Ising triangular-lattice fragment of seven spins with a mode that stretches one bond and shortens another

With Pauli matrices X, Y, Z, and no cut-off on the quanta, whose energy is the unit,
H = h + a†a + gV(a + a†), g = 0.4,
h = 0.5(X₁ + X₂ + X₃ + X₄ + X₅ + X₆ + X₇) − 0.5(Z₁Z₂ + Z₂Z₃ + Z₂Z₆ + Z₃Z₄ + Z₃Z₆ + Z₄Z₅ + Z₆Z₇),
V = −Z₃Z₆ + Z₆Z₇.
Enclose the lowest energy E.

Bounds are rounded outwards (lower ones down, upper ones up). Gaps come from the printed numbers.

h has the lowest level −4.624. With |A|² = A†A, dropping |a + gV|² leaves h − 0.16V² ≥ −4.828, where
V² = 2 − 2Z₃Z₇.
The bound ignores the commutators
C = [h, V] = i(Y₃Z₆ + Z₃Y₆ − Y₆Z₇ − Z₆Y₇),
D = [V, C] = −2(X₃ + X₇) − 4X₆ + 4Z₃X₆Z₇,
C†C = 4 + 2(X₃X₆ − Y₃Y₇ − Z₃Z₇ + X₆X₇).

Eigenstates have ⟨[H, Va]⟩ = ⟨(C − V)a − gV²⟩ = 0. Adding cg times this and its adjoint turns the square into |a + g(1 − c)V − gcC|², and leaves h − g²[(1 + c²)V² − c(1 − c)D + c²C†C]. Its lowest level, a lower bound on E for any c, is at least −4.762 at c = 0.1, −4.746 at 0.15, −4.739 at 0.2, −4.742 at 0.25 and −4.755 at 0.3 (near the best of eleven values tried, 50 ms in all). For c = 0.2 the operator is
h − 0.1664V² + 0.0256D − 0.0064C†C = −0.3584 + 0.5(X₁ + X₂ + X₄ + X₅) + 0.4488(X₃ + X₇) + 0.3976X₆ − 0.5(Z₁Z₂ + Z₂Z₃ + Z₂Z₆ + Z₃Z₄ + Z₃Z₆ + Z₄Z₅ + Z₆Z₇) − 0.0128(X₃X₆ − Y₃Y₇ + X₆X₇) + 0.3456Z₃Z₇ + 0.1024Z₃X₆Z₇.

The adiabatic bound works with the coordinate q = (a + a†)/2 instead. The zero-point energy of an oscillator of frequency κ gives a†a ≥ (1 − κ²)q² − (1 − κ)/2, and what is left can be minimized at each q. The lowest level of h + 0.8qV is concave in q, so it lies above its chords, and its slope is at most 1.6 in size. At q = −1, −0.8, …, 1 it is at least −4.766, −4.674, −4.625, −4.604, −4.605, −4.625, −4.667, −4.739, −4.851, −5.008, −5.209. With κ = 0.6 the worst piece is −4.595 − 0.36q + 0.64q² − 0.2, at q ≈ 0.281, so E ≥ −4.846. A finer and wider grid gives −4.822 at κ = 0.65, and a coherent state at q = 0.1 gives E ≤ −4.632.

Ritz gives −4.680 with 1 quantum, −4.6927 with 2 and −4.695306 with 4. From below, E ≥ x if every 128×128 pivot Fₙ = h + n − x − (n + 1)g²VFₙ₊₁⁻¹V is positive, where a completed square shows Fₙ ≥ n/2 for large n. With that and Ritz at 15 quanta, E is in [−4.6953476, −4.6953475] (0.2 s). Relative to the shift from h's level (≈ 0.0713) the gaps are 186% (square), 61% (commutator) and 178% (adiabatic).

uncertified means | h | V² | D | C†C
lowest level at c = 0 | −4.56 | 1.70 | 5.59 | 5.69
at c = 0.2 | −4.58 | 1.49 | 4.88 | 5.30
Ritz state, with ⟨a†a⟩ ≈ 0.059 | −4.55 | 1.33 | 4.22 | 5.12

As g varies, with the lower bounds on the left:
g | square | commutator (c) | adiabatic (κ) | E | coherent state
0.1 | −4.634 | −4.630 (0.2) | −4.648 (0.97) | [−4.628, −4.627] | −4.624
0.2 | −4.664 | −4.647 (0.2) | −4.684 (0.92) | [−4.638, −4.637] | −4.625
0.3 | −4.723 | −4.680 (0.2) | −4.737 (0.82) | [−4.659, −4.658] | −4.627
0.4 | −4.828 | −4.739 (0.2) | −4.822 (0.65) | [−4.696, −4.695] | −4.632
0.6 | −5.289 | −5.061 (0.2) | −5.293 (0.2) | [−4.953, −4.952] | −4.845
0.8 | −6.212 | −5.934 (0.1) | −6.324 (0.1) | [−5.867, −5.866] | −5.849